Grand potential of free fermions on the edge-decorated triangular lattice at T = 1/2

The infinite edge-decorated triangular lattice has sites A, B, C and D in each cell (r₁,r₂). The bonds are A–B, A–B(−1,0), B–C, B–C(1,−1), B–D, B–D(0,−1) and their translates, where a bare letter means cell 0. Spinless fermions hop with the one-particle matrix h, whose elements are −1 on every bond, with site energies 1 on A, C, D and −1 on B measured from the chemical potential. With Boltzmann's constant 1, bound W = 1/4 − T ln 2 − Ω, where Ω is the grand potential per site.

Bounds are rounded outwards (lower ones down, upper ones up), and the gaps between them come from the printed numbers.

Over h's eigenvalues ε, Ω = ⟨ε⟩/2 − T⟨ln 2cosh(ε/2T)⟩. So W is the mean of g(x) = (1/2) ln cosh(√x) over the spectrum of x = h². As a sum of T ln(1 + x/ν²) over Matsubara frequencies ν, g has derivatives of alternating sign. The absolute entries of h map the site weights (4, 7, 4, 4) to (18, 31, 18, 18), at most 9/2 times as much, so x ≤ 81/4. The site energies anticommute with the hopping, so x ≥ 1.

Summing the squares in a row of hᵏ gives the diagonal of h²ᵏ.
At A, C and D, h²: 3×1² = 3; h⁴: 3² + 10×1² = 19; h⁶: 2×8² + 3² + 2×2² + 16×1² = 161; h⁸: 19² + 4×11² + 6×10² + 4×3² + 8×2² + 18×1² = 1531.
At B, h²: 7×1² = 7; h⁴: 7² + 6×1² = 55; h⁶: 6×8² + 7² + 6×2² + 24×1² = 481; h⁸: 55² + 6×16² + 6×2² + 6×1² = 4591.

For k = 0, 1, …, the moments mₖ = ⟨xᵏ⟩ begin 1, 4, 28, 241, 2296, 23389, 249685, 2755288. The means of (81/4 − x)xᵏ begin 65/4, 53, 326, 10337/4, 23105, 895769/4. Those of (x − 1)xᵏ begin 3, 24, 213, 2055, 21093, 226296, and with both factors 147/4, 273, 9033/4, 82083/4.

A Gauss, Radau or Lobatto rule replaces the spectrum by a few weighted nodes with the same moments up to order K, fixing none, one or both ends of x's range as nodes. The others are the roots of a polynomial that is orthogonal under the weight which vanishes at those ends. The rule integrates a Hermite interpolant of g, whose remainder has one sign, so rules with a node at 1 give lower bounds and the others upper bounds.
K = 1: Lobatto gives (65/77) g(1) + (12/77) g(81/4) ≈ 0.1831 + 0.2966, so W ≥ 0.479.
   Gauss gives g(4), so W ≤ 0.663.
K = 2: Radau gives (4/7) g(1) + (3/7) g(8) ≈ 0.124 + 0.458, so W ≥ 0.582.
   Radau gives 0.9565 g(212/65) + (192/4417) g(81/4) ≈ 0.545 + 0.083, so W ≤ 0.628.
K = 3: Lobatto gives (632/1155) g(1) + 0.44587 g(52/7) + 0.006946 g(81/4) ≈ 0.1187 + 0.4540 + 0.0132, so W ≥ 0.5859.
   Gauss, from the roots of 4x² − 43x + 60, gives 0.68446 g((43 − √889)/8) + 0.31554 g((43 + √889)/8) ≈ 0.22742 + 0.36700, so W ≤ 0.5945.
K = 4: Radau, from the roots of 7x² − 117x + 439, gives (167/329) g(1) + 0.3628 g(5.687) + 0.12959 g(11.027) ≈ 0.1101 + 0.3084 + 0.1703, so W ≥ 0.5888.
   Radau, from the roots of 13272x² − 131819x + 163676, gives 0.64214 g(1.4547) + 0.35513 g(8.4774) + 0.0027296 g(81/4) ≈ 0.1923 + 0.3944 + 0.0052, so W ≤ 0.5919.
K = 5: Lobatto, from the roots of 15043x² − 244685x + 893283, gives 0.5050 g(1) + 0.35006 g(5.5326) + 0.144643 g(10.7331) + 0.0002852 g(81/4) ≈ 0.10953 + 0.29195 + 0.18691 + 0.00054, so W ≥ 0.58893.
   Gauss, from the roots of 167x³ − 3096x² + 14745x − 12539, gives 0.533523 g(1.08176) + 0.357836 g(6.12490) + 0.108641 g(11.3323) ≈ 0.123946 + 0.320043 + 0.145274, so W ≤ 0.58927.

Gaps are relative to the last row's midpoint, W ≈ 0.589.
K | W ≥ | W ≤ | gap/W
6 | 0.58902 | 0.58915 | 0.022%
7 | 0.589028 | 0.589040 | 0.0020%
8 | 0.5890311 | 0.5890359 | 0.00081%
9 | 0.58903132 | 0.58903180 | 8.1×10⁻⁵%
These rules and 20 exact moments took 0.1 s. The high-temperature series begins 1 − 7/6 + 241/90 − 697/90 ≈ −5.233, with growing terms. At K = 8, knowing only x ≤ 81/2 gives W ≤ 0.5890378, and having no ceiling W ≤ 0.5890400, which multiply the gap by 1.4 and 1.9. A floor of 0 in place of 1 gives W ≥ 0.5890135, which multiplies it by 4.7.

Now reverse the hopping's sign on the bond A–B and its translates.
At A, C and D, h²: 3×1² = 3; h⁴: 3² + 10×1² = 19; h⁶: 2×8² + 3² + 16×1² = 153.
At B, h²: 7×1² = 7; h⁴: 7² + 6×1² = 55; h⁶: 6×8² + 7² + 24×1² = 457.
The moments become 1, 4, 28, 229, 1960, 17149, …, first differing at m₃. With the same K for both models, it takes K = 4 to prove that this raises Ω, by W ≤ 0.5873 against the old bound, W ≥ 0.5888.